Effective mass along ∇x from the ground state's density, in a square lattice with plane group p4mm

In the infinite continuum, H = −∇² + (∇²√ρ)/√ρ has ground state √ρ, where

ρ = 1 + 0.3 C₁ + 0.6 C₂
C₁ = cos x + cos y
C₂ = cos 2x cos 2y

For small k along ∇x the lowest band is φ|k|². Bound φ = m/m*, which is also a mean-field condensate's superfluid fraction at this density.

Bounds are rounded outwards (lower ones down, upper ones up). Percentages come from the printed numbers.

For periodic u, the state √ρ exp(iκ(x + u)) has energy κ²J, where J = ⟨ρ|∇(x + u)|²⟩ is a mean over the cell. The best u is exact to order κ², so φ = min J. Subdivision and a term-by-term estimate prove 0.08 ≤ ρ ≤ 2.2, so φ ≥ 0.08. By Cauchy–Schwarz, any conserved current also gives a lower bound. A uniform one gives φ ≥ 1/⟨1/ρ⟩ ≥ 0.70, and straight streamlines (Leggett) the mean of each line's harmonic mean, φ ≥ 0.81. At fixed x, ρ averages to 1 + 0.3 cos x, so the best u(x) gives the harmonic mean of that, φ ≤ 0.96.

Any u has a residual r = ∇·ρ∇(x + u), and correcting it would lower J by exactly ⟨r (−∇·ρ∇)⁻¹ r⟩. Replacing ρ there by its extremes puts the minimum between J − R/0.08 and J − R/2.2, where R = ⟨r (−∇²)⁻¹ r⟩. These ten waves are needed, with −∇²f = tf:

wave | t | mean square
f₁ = sin x | 1 | 1/2
f₂ = sin 2x cos 2y | 8 | 1/4
f₃ = sin x cos y | 2 | 1/4
f₄ = sin 2x | 4 | 1/2
f₅ = sin 2x cos y | 5 | 1/4
f₆ = sin x cos 2y | 5 | 1/4
f₇ = sin 3x cos 2y | 13 | 1/4
f₈ = sin 2x cos 3y | 13 | 1/4
f₉ = sin 4x | 16 | 1/2
f₁₀ = sin 4x cos 4y | 32 | 1/4

∇x·∇C₁ = −f₁ and ∇x·∇C₂ = −2 f₂. So u = 0 has r = −0.3 f₁ − 1.2 f₂ and R = 0.3²×(1/2)/1 + 1.2²×(1/4)/8 ≈ 0.09000, giving −0.13 ≤ φ ≤ 0.96, which gains nothing from below. Next vary u in f₁ and f₂.

−∇·(C₁∇f₁) = f₃ + f₄
−∇·(C₂∇f₁) = (1/2) f₆ + (3/2) f₇
−∇·(C₁∇f₂) = 3 f₅ + 3 f₆ + 5 f₇ + 5 f₈
−∇·(C₂∇f₂) = 2 f₉ + 4 f₁₀

With coefficients c₁ and c₂, J = 1 + 0.3 c₁ + 0.6 c₂ + 0.5 c₁² + 2 c₂². Near its minimum, u = −0.3 f₁ − 0.15 f₂ has J ≈ 0.910 and
r = 0.09 f₃ + 0.09 f₄ + 0.135 f₅ + 0.225 f₆ + 0.495 f₇ + 0.225 f₈ + 0.18 f₉ + 0.36 f₁₀.
Then R ≈ 0.0132 (its largest parts being 36% from f₇, 19% from f₆ and 7.7% from f₁₀), so 0.74 ≤ φ ≤ 0.91. The best u has the symmetry of ∇x·∇ρ, and all such waves up to a cutoff give:

symmetrized waves in u | J ≤ | φ ≥ | φ ≤ | width/(1 − φ) | time
6 with t ≤ 8 | 0.91 | 0.79 | 0.91 | 110% | 7 ms
14 with t ≤ 17 | 0.897 | 0.859 | 0.896 | 34% | 0.8 ms
32 with t ≤ 40 | 0.893 | 0.882 | 0.893 | 10% | 1 ms
71 with t ≤ 89 | 0.8914 | 0.8902 | 0.8913 | 1.0% | 13 ms
158 with t ≤ 200 | 0.891109 | 0.891047 | 0.891107 | 0.055% | 5 ms
351 with t ≤ 445 | 0.8910945 | 0.8910924 | 0.8910944 | 0.0018% | 18 ms

So 1.1222155 ≤ m*/m ≤ 1.1222181. Second order in ρ − 1 gives 1 − 0.09000, which is provably too high, by about 17% of 1 − φ.

Changing the modulation gives:

ρ | second order | certified φ
1 + 0.15 C₁ + 0.3 C₂ | 0.978 | [0.976, 0.977]
1 + 0.6 C₂ | 0.955 | [0.952, 0.953]
1 + 0.3 C₁ | 0.955 | [0.952, 0.953]